Masses 1, 1, 2 and 2 with charges 2, 2, 1 and 3 in a 2D trap, at coupling 0.2

In the 2D continuum (ħ = 1), with no exchange symmetry imposed,
H = p₁²/2 + p₂²/2 + p₃²/4 + p₄²/4 + r₁² + r₂² + r₃²/2 + 3r₄²/2 + 0.8/r₁₂ + 0.4/r₁₃ + 1.2/r₁₄ + 0.4/r₂₃ + 1.2/r₂₄ + 0.6/r₃₄.
Bound the lowest energy E.

Final and intermediate bounds are rounded outwards (lower ones down, upper ones up), with their coefficients rounded in the safe direction. Gaps come from the printed bounds.

1. No repulsion. Dropping the positive repulsion leaves independent oscillators, so E ≥ (√2 + √2 + √2/2 + √6/2) ≥ 4.760.

2. Tangents. By convexity in r², g/r ≥ 3g/(2d) − gr²/(2d³):
d = 1.5: 0.8/r₁₂ ≥ 0.8 − 0.238r₁₂²/2
d = 1.5: 0.4/r₁₃ ≥ 0.4 − 0.119r₁₃²/2
d = 1.3: 1.2/r₁₄ ≥ 1.3846 − 0.547r₁₄²/2
d = 1.5: 0.4/r₂₃ ≥ 0.4 − 0.119r₂₃²/2
d = 1.3: 1.2/r₂₄ ≥ 1.3846 − 0.547r₂₄²/2
d = 1.3: 0.6/r₃₄ ≥ 0.6923 − 0.274r₃₄²/2
The potential is then at least 5.0615 + Σ Kᵢⱼrᵢ·rⱼ/2, with K = [1.096, 0.238, 0.119, 0.547; 0.238, 1.096, 0.119, 0.547; 0.119, 0.119, 0.488, 0.274; 0.547, 0.547, 0.274, 1.632].

3. A sum of squares. For symmetric B and the mass matrix M, Σ ‖(∇ⱼ + (Br)ⱼ)ψ‖²/(2mⱼ) ≥ 0 says that the kinetic energy plus r·BM⁻¹Br/2 is at least Σ Bᵢᵢ/mᵢ. B = [1.01, 0.1, 0.06, 0.28; 0.1, 1.01, 0.06, 0.28; 0.06, 0.06, 0.93, 0.18; 0.28, 0.28, 0.18, 1.69] leaves
K − BM⁻¹B = [0.0249, −0.005, −0.0007, −0.0058; −0.005, 0.0249, −0.0007, −0.0058; −0.0007, −0.0007, 0.03215, 0.0046; −0.0058, −0.0058, 0.0046, 0.03095],
which is diagonally dominant, hence nonnegative. Dropping it, E ≥ 5.0615 + (1.01 + 1.01 + 0.93/2 + 1.69/2) ≥ 8.391.

4. A Gaussian trial state. In exp(−r·Cr/20), ⟨pᵢ²⟩ = Cᵢᵢ/10, and each Cartesian component has the covariance 5C⁻¹. A component of rᵢⱼ has the variance σ² = 5(C⁻¹ᵢᵢ + C⁻¹ⱼⱼ − 2C⁻¹ᵢⱼ), and ⟨1/rᵢⱼ⟩ = √(π/2)/σ. Take C = [9, 2, 1, 3; 2, 9, 1, 3; 1, 1, 8, 2; 3, 3, 2, 16], whose leading minors are 9, 77, 602, 8484, with C⁻¹ = [1040, −172, −70, −154; −172, 1040, −70, −154; −70, −70, 1106, −112; −154, −154, −112, 602]/8484.
Kinetic energy: 0.05(9 + 9 + 8/2 + 16/2) = 1.5
Trap: 5(2·1040 + 2·1040 + 1106 + 3·602)/8484 ≤ 4.1679
Repulsion: √(848.4π)·(0.8/√2424 + 0.4/√2286 + 1.2/√1950 + 0.4/√2286 + 1.2/√1950 + 0.6/√1932) ≤ 5.2134
So E ≤ 1.5 + 4.1679 + 5.2134 ≤ 10.882.

Result: 8.391 ≤ E ≤ 10.882. The gap is 40.7% of the trial energy's rise above step 1, 6.122.

Second case. With no exchange symmetry imposed,
H = p₁²/2 + p₂²/2 + p₃²/4 + p₄²/4 + r₁² + r₂² + r₃²/2 + 3r₄²/2 + 2/r₁₂ + 1/r₁₃ + 3/r₁₄ + 1/r₂₃ + 3/r₂₄ + 1.5/r₃₄.

1. No repulsion. Dropping the positive repulsion leaves independent oscillators, so E ≥ (√2 + √2 + √2/2 + √6/2) ≥ 4.76.

2. Tangents. By convexity in r², g/r ≥ 3g/(2d) − gr²/(2d³):
d = 1.8: 2/r₁₂ ≥ 1.666 − 0.343r₁₂²/2
d = 1.7: 1/r₁₃ ≥ 0.882 − 0.204r₁₃²/2
d = 1.7: 3/r₁₄ ≥ 2.647 − 0.611r₁₄²/2
d = 2: 1/r₂₃ ≥ 0.75 − 0.125r₂₃²/2
d = 1.7: 3/r₂₄ ≥ 2.647 − 0.611r₂₄²/2
d = 1.7: 1.5/r₃₄ ≥ 1.323 − 0.306r₃₄²/2
The potential is then at least 9.915 + Σ Kᵢⱼrᵢ·rⱼ/2, with K = [0.842, 0.343, 0.204, 0.611; 0.343, 0.921, 0.125, 0.611; 0.204, 0.125, 0.365, 0.306; 0.611, 0.611, 0.306, 1.472].

3. A sum of squares. B = [0.86, 0.16, 0.13, 0.33; 0.16, 0.91, 0.05, 0.33; 0.13, 0.05, 0.79, 0.21; 0.33, 0.33, 0.21, 1.56] leaves
K − BM⁻¹B = [0.0139, 0.0021, −0.0018, 0.00335; 0.0021, 0.0116, 0.0043, −0.00475; −0.0018, 0.0043, 0.0115, −0.00015; 0.00335, −0.00475, −0.00015, 0.01535],
which is diagonally dominant, hence nonnegative. Dropping it, E ≥ 9.915 + (0.86 + 0.91 + 0.79/2 + 1.56/2) = 12.86.

4. A Gaussian trial state. Take C = [7, 2, 1, 4; 2, 7, 1, 4; 1, 1, 5, 3; 4, 4, 3, 13], whose leading minors are 7, 45, 215, 1830, with C⁻¹ = [323, −43, −5, −85; −43, 323, −5, −85; −5, −5, 425, −95; −85, −85, −95, 215]/1830.
Kinetic energy: 0.05(7 + 7 + 5/2 + 13/2) = 1.15
Trap: 5(2·323 + 2·323 + 425 + 3·215)/1830 ≤ 6.454
Repulsion: √(183π)·(2/√732 + 1/√758 + 3/√708 + 1/√758 + 3/√708 + 1.5/√830) ≤ 10.170
So E ≤ 1.15 + 6.454 + 10.170 ≤ 17.78.

Result: 12.86 ≤ E ≤ 17.78. The gap is 37.8% of the trial energy's rise above step 1, 13.02.

Third case. With no exchange symmetry imposed,
H = p₁²/2 + p₂²/2 + p₃²/4 + p₄²/4 + r₁² + r₂² + r₃²/2 + 3r₄²/2 + 4/r₁₂ + 2/r₁₃ + 6/r₁₄ + 2/r₂₃ + 6/r₂₄ + 3/r₃₄.

1. No repulsion. As in the last case.

2. Tangents. By convexity in r², g/r ≥ 3g/(2d) − gr²/(2d³):
d = 2.1: 4/r₁₂ ≥ 2.857 − 0.432r₁₂²/2
d = 2: 2/r₁₃ ≥ 1.5 − 0.25r₁₃²/2
d = 2: 6/r₁₄ ≥ 4.5 − 0.75r₁₄²/2
d = 2.1: 2/r₂₃ ≥ 1.428 − 0.216r₂₃²/2
d = 2.04: 6/r₂₄ ≥ 4.411 − 0.707r₂₄²/2
d = 2: 3/r₃₄ ≥ 2.25 − 0.375r₃₄²/2
The potential is then at least 16.946 + Σ Kᵢⱼrᵢ·rⱼ/2, with K = [0.568, 0.432, 0.25, 0.75; 0.432, 0.645, 0.216, 0.707; 0.25, 0.216, 0.159, 0.375; 0.75, 0.707, 0.375, 1.168].

3. A sum of squares. B = [0.58, 0.24, 0.19, 0.54; 0.24, 0.68, 0.12, 0.45; 0.19, 0.12, 0.32, 0.31; 0.54, 0.45, 0.31, 1.1] leaves
K − BM⁻¹B = [0.01015, −0.0033, −0.0031, 0.00235; −0.0033, 0.01655, −0.00015, 0.0053; −0.0031, −0.00015, 0.00925, −0.0017; 0.00235, 0.0053, −0.0017, 0.02085],
which is diagonally dominant, hence nonnegative. Dropping it, E ≥ 16.946 + (0.58 + 0.68 + 0.32/2 + 1.1/2) ≥ 18.91.

4. A Gaussian trial state. Take C = [6, 3, 2, 5; 3, 6, 2, 5; 2, 2, 4, 3; 5, 5, 3, 12], whose leading minors are 6, 27, 84, 525, with C⁻¹ = [146, −29, −27, −42; −29, 146, −27, −42; −27, −27, 174, −21; −42, −42, −21, 84]/525.
Kinetic energy: 0.05(6 + 6 + 4/2 + 12/2) = 1
Trap: 5(2·146 + 2·146 + 174 + 3·84)/525 ≤ 9.620
Repulsion: √(52.5π)·(4/√350 + 2/√374 + 6/√314 + 2/√374 + 6/√314 + 3/√300) ≤ 16.324
So E ≤ 1 + 9.620 + 16.324 ≤ 26.95.

Result: 18.91 ≤ E ≤ 26.95. The gap is 36.2% of the trial energy's rise above step 1, 22.19.